The order of the levels of a regularized Yukawa well

In the continuum in three dimensions, H = −∇² + V(r) (ħ = 1, mass ½), with V(r) = −80(e^(−r) − e^(−3r))/r. A level's label starts with its number of radial nodes plus one. In what order do the lowest levels come, and how short a proof does each step have?

Bounds are rounded outwards (lower ones down, upper ones up), and each staircase's heights away from the curve that it bounds, sometimes with an extra margin. Gaps between levels come from the printed numbers.

At a fixed energy ε, the reduced radial function obeys w″ = Qw, with Q = ℓ(ℓ + 1)/r² + (V − ε). By Sturm's theorem its zeros count the sector's levels below ε, and raising Q can only remove zeros. So a staircase above Q can prove that one level is below ε, and a staircase below Q that the next is above. The table lists consecutive levels from a validated integration, with the running number of states, not counting spin. It then gives the gap to the next level, between the middles of their intervals and relative to the lower one's binding energy, a separating ε, and the fewest steps found for the two staircases, with at most 60 each and round radii.

level | E between | states | gap | ε | steps
1s | −71.38 and −71.37 | 1 | 40% | −57 | 5 + 2
1p | −42.71 and −42.70 | 4 | 29% | −37 | 11 + 9
2s | −30.31 and −30.30 | 5 | 24% | −27 | 18 + 6
1d | −23.09 and −23.08 | 10 | 28% | −20 | 12 + 12
2p | −16.62 and −16.61 | 13 | 36% | −14 | 21 + 15
3s | −10.70 and −10.69 | 14 | 9.9% | – | none found
1f | −9.633 and −9.632 | 21 | 28% | −8.8 | 24 + 14
2d | −6.938 and −6.937 | 26 | 37% | −6 | 35 + 20
3p | −4.392 and −4.391 | 29 | – | – | –

Two of these pairs of staircases are written out below. On a step of height ±k², let a be k times its length. Then y = w′/w becomes k(y + k tanh a)/(k + y tanh a) for +k², and k(y − k tan a)/(k + y tan a) for −k². w starts at zero, and the last step adds a zero if it's entered with y < −k. A wall is an infinitely high step, which starts w at zero or ends the count. Each row gives the radius where a step ends, its height (proved in interval arithmetic), a, the new y and the zeros so far. The proof itself uses unrounded a and y.

For 2s < −27, Q = 27 − 80e^(−r)/r + 80e^(−3r)/r, and a staircase above Q must give at least two zeros:
r | height | a | y | zeros
0.1 | −104 | 1.020 | 6.266 | 0
0.145 | −93 | 0.4340 | 1.381 | 0
0.19 | −83 | 0.4100 | −2.419 | 0
0.25 | −71 | 0.5056 | −8.421 | 0
0.3 | −62 | 0.3937 | −21.04 | 0
0.46 | −39 | 0.9992 | 7.256 | 1
0.53 | −31 | 0.3897 | 3.237 | 1
0.6 | −24 | 0.3429 | 1.204 | 1
0.64 | −20 | 0.1789 | 0.3766 | 1
0.68 | −17 | 0.1649 | −0.3050 | 1
0.75 | −12 | 0.2425 | −1.188 | 1
0.81 | −8 | 0.1697 | −1.802 | 1
0.87 | −4 | 0.1200 | −2.292 | 1
0.94 | −1 | 0.07000 | −2.815 | 1
1.05 | 4 | 0.2200 | −3.425 | 1
1.2 | 9 | 0.4500 | −4.167 | 1
1.45 | 15 | 0.9682 | −6.507 | 1
∞ | 28 | – | k ≈ 5.292 | 2

For 1d > −27, Q = 6/r² + 27 − 80e^(−r)/r + 80e^(−3r)/r, and a staircase below Q must give no zeros:
r | height | a | y | zeros
0.2 | 69 | 1.661 | 8.928 | 0
0.295 | 5.9 | 0.2308 | 5.170 | 0
0.65 | −10.7 | 1.161 | −0.5096 | 0
0.79 | −5.6 | 0.3313 | −1.430 | 0
0.98 | 0.1 | 0.06008 | −1.936 | 0
∞ | 6.9 | – | k ≈ 2.627 | 0

For 1d < −20, Q = 6/r² + 20 − 80e^(−r)/r + 80e^(−3r)/r, and a staircase above Q must give at least one zero:
r | height | a | y | zeros
0.135 | wall | – | ∞ | 0
0.21 | 226.8 | 1.129 | 18.57 | 0
0.27 | 50.2 | 0.4251 | 10.44 | 0
0.33 | 8 | 0.1697 | 6.735 | 0
0.39 | −9.1 | 0.1810 | 4.390 | 0
0.57 | −15.5 | 0.7087 | 0.5189 | 0
0.66 | −12.1 | 0.3131 | −0.5792 | 0
0.75 | −8.4 | 0.2608 | −1.429 | 0
0.86 | −4.2 | 0.2254 | −2.260 | 0
1 | 0.6 | 0.1084 | −3.179 | 0
1.3 | 8.1 | 0.8538 | −5.341 | 0
∞ | 20.2 | – | k ≈ 4.494 | 1

For 2p > −20, Q = 2/r² + 20 − 80e^(−r)/r + 80e^(−3r)/r, and a staircase below Q must give at most one zero:
r | height | a | y | zeros
0.081 | 188.6 | 1.112 | 17.06 | 0
0.125 | 23 | 0.2110 | 10.38 | 0
0.175 | −28.1 | 0.2650 | 5.838 | 0
0.58 | −47.1 | 2.779 | 12.45 | 1
0.68 | −27.1 | 0.5206 | 3.992 | 1
0.75 | −20 | 0.3130 | 1.974 | 1
0.82 | −15.6 | 0.2765 | 0.7472 | 1
0.9 | −11.7 | 0.2736 | −0.2005 | 1
0.99 | −7.7 | 0.2497 | −0.9254 | 1
1.1 | −3.9 | 0.2172 | −1.518 | 1
1.3 | 0.1 | 0.06325 | −2.150 | 1
∞ | 5.6 | – | k ≈ 2.366 | 1